The 2pπ level of an electron and the charges 3 and −2 at R = 2 bohr

An electron in ℝ³ has H = −½Δ − 3/r_A + 2/r_B in atomic units, with A and B fixed 2 apart. In ξ = (r_A+r_B)/2 and η = (r_B−r_A)/2, 2pπ has axial angular momentum m = 1, no node in ξ and no node in η. We enclose the 2pπ eigenvalue E.

Bounds are rounded outwards (lower ones down, upper ones up). Gaps and percentages come from the printed numbers, unless stated otherwise.

At R = 0 the level is the 2p state of charge 1, at −1/8. At large R, 2pπ becomes A's n = 2 parabolic state with n₁ = 0, n₂ = 0, at −9/8.

With E = −(1/2)p², 2r_Ar_B(H−E) splits into
X = −∂(ξ²−1)∂ + 1/(ξ²−1) + p²(ξ²−1) − 2ξ on ξ > 1 and Y = −∂(1−η²)∂ + 1/(1−η²) + p²(1−η²) − 10η on |η| < 1.
Let α be X's lowest eigenvalue, and β Y's lowest. Both grow with p, and they cancel at the p of 2pπ. So any p and λ with α ≥ λ ≥ −β prove E ≥ −(1/2)p², and the reverse inequalities prove the reverse.

For a lower bound take p = 0.852 and λ = 1.1, and put ν = 2/2p = 250/213 and x = 1.704(ξ−1). Expand in Laguerre functions, f = √x e^(−x/2) Σ cₖLₖ⁽¹⁾(x), whose squared norms go as the binomials C(k+1,1). X is the diagonal 3.408(k+1) − ν(ν−1) − 2, plus D†D with D = x d/dx + x/2 − 37/213, minus 0.852/(x+3.408). D†D is a sum of squares that link neighbouring k. The last term is −1/4 plus more squares, since f²x/(x+3.408) is the minimum of (f−d)² + xd²/3.408 over a second series d with coefficients dₖ. Dropping the squares that reach k ≥ 3 can only lower X − 1.1. It leaves a diagonal tail ≥ 10.0 and this form, exact in the proof and rounded here:
−0.1459c₀² + 6.524c₁² + 20.01c₂² + (−0.3263c₀ + 2c₁)² + 2(−1.326c₁ + 3c₂)² + 0.25(c₀ − d₀)² + 0.5(c₁ − d₁)² + 0.75(c₂ − d₂)² + 0.1467(d₀ − d₁)² + 0.4401(d₁ − d₂)².
Gaussian elimination, here and below on the exact form, gives the pivots 0.397 (d₀), 0.0530 (c₀), 0.871 (d₁), 3.44 (c₁), 0.769 (d₂), 11.1 (c₂). Each negative one counts an eigenvalue under λ, and with no negative pivot, α ≥ 1.1.

On series Σ (2l+1)uₗPₗ⁽¹⁾(η) of associated Legendre functions, Y + 1.1 has the form Σ C(l+1,2)[(2l+1)(l²+l−8.9)uₗ² + 10(l+2)(uₗ−uₗ₊₁)² + 0.725904(l+2)(l+3)(uₗ−uₗ₊₂)²/(2l+3)]. Dropping the squares that reach l ≥ 7 leaves a tail ≥ 47.1 and this symmetric 6×6 band matrix:
l | diagonal | to l+1 | to l+2 | pivot
1 | 11.04 | −30 | −1.742 | 11.0
2 | 112.7 | −120 | −6.222 | 31.2
3 | 566.5 | −300 | −14.52 | 67.8
4 | 1933 | −600 | −27.72 | 375
5 | 5146 | −1050 | – | 3946
6 | 10114 | – | – | 9806
With no negative pivot, β ≥ −1.1 and E ≥ −(1/2)(0.852)² ≥ −0.3630.

For an upper bound keep every square, but set the coefficients with k ≥ 3 or l ≥ 7 to zero, which can only raise α and β. At p = 0.845, λ = 1.08 and ν = 200/169, X − 1.08 gives
−0.1671c₀² + 6.426c₁² + 19.78c₂² + (−0.3166c₀ + 2c₁)² + 2(−1.317c₁ + 3c₂)² + 3(−2.317c₂)² + 0.25(c₀ − d₀)² + 0.5(c₁ − d₁)² + 0.75(c₂ − d₂)² + 0.1479(d₀ − d₁)² + 0.4438(d₁ − d₂)² + 0.8876d₂²,
which is about −0.019 at (d₀, c₀, d₁, c₁, d₂, c₂) = (8, 13, 2, 1, 0, 0), so α < 1.08. Y + 1.08 gives Σ C(l+1,2)[(2l+1)(l²+l−8.92)uₗ² + 10(l+2)(uₗ−uₗ₊₁)² + 0.714025(l+2)(l+3)(uₗ−uₗ₊₂)²/(2l+3)], which is about −1458 at (u₁, u₂, u₃, u₄, u₅, u₆) = (200, 72, 18, 3, 0, 0). So β < −1.08 and E < −0.3570.

Keeping N Laguerre and L Legendre terms, and tuning p, gives these bounds on E. The spreads are the distances between the two bounds on α, and on β, at the true p.
N | L | α spread | β spread | lower | upper | gap/(−E) | time
0 | 0 | – | – | −3.14 | none | – | 8 ms
2 | 2 | 0.02 | 5 | −1.25 | −0.28 | 269% | 8 ms
2 | 4 | 0.02 | 0.06 | −0.3695 | −0.3595 | 2.8% | 7 ms
3 | 6 | 0.003 | 6×10⁻⁵ | −0.36088 | −0.36049 | 0.11% | 7 ms
4 | 6 | 0.0006 | 6×10⁻⁵ | −0.360658 | −0.360581 | 0.021% | 7 ms
5 | 6 | 0.0001 | 6×10⁻⁵ | −0.360619 | −0.360597 | 0.0061% | 8 ms
6 | 8 | 3×10⁻⁵ | 9×10⁻⁹ | −0.3606047 | −0.3606008 | 0.0011% | 8 ms
8 | 8 | 3×10⁻⁶ | 9×10⁻⁹ | −0.36060227 | −0.36060195 | 8.9×10⁻⁵% | 8 ms
10 | 8 | 3×10⁻⁷ | 9×10⁻⁹ | −0.360602083 | −0.360602049 | 9.4×10⁻⁶% | 8 ms
The first row, with no squares, solves 4p + 1/p − 1/p² = 10.25. With long cuts but one whole group of squares omitted, the bound is −1.50 without 10(1−η) (316% too low), −0.423 without p²(1−η²) (17% too low), −0.3695 without the differences of the dₖ (2.5% too low) and −0.3690 without D†D (2.3% too low).

Uncertified, the eigenfunctions of X and Y for 2pπ have ⟨ξ⟩ = 2.054, ⟨ξ²⟩ = 4.798, ⟨η⟩ = 0.569 and ⟨η²⟩ = 0.401. So ⟨1/r_A⟩ = (2.054 + 0.569)/(4.798 − 0.401) = 0.597, ⟨1/r_B⟩ = (2.054 − 0.569)/(4.798 − 0.401) = 0.338. Their unrounded values give ⟨−½Δ⟩ = 0.753 and, by the virial theorem, dE/dR = −0.20.

Stretching the pair in 2pπ, cuts that reach a gap of 0.01% before rounding give:
R | p | N | L | E
1 | 0.30 | 6 | 5 | [−0.18269, −0.18267]
2 | 0.85 | 5 | 6 | [−0.36062, −0.36059]
3 | 1.6 | 4 | 7 | [−0.53464, −0.53461]
5 | 3.0 | 3 | 9 | [−0.74075, −0.74071]
8 | 5.3 | 3 | 10 | [−0.87852, −0.87847]
15 | 11 | 2 | 14 | [−0.99220, −0.99213]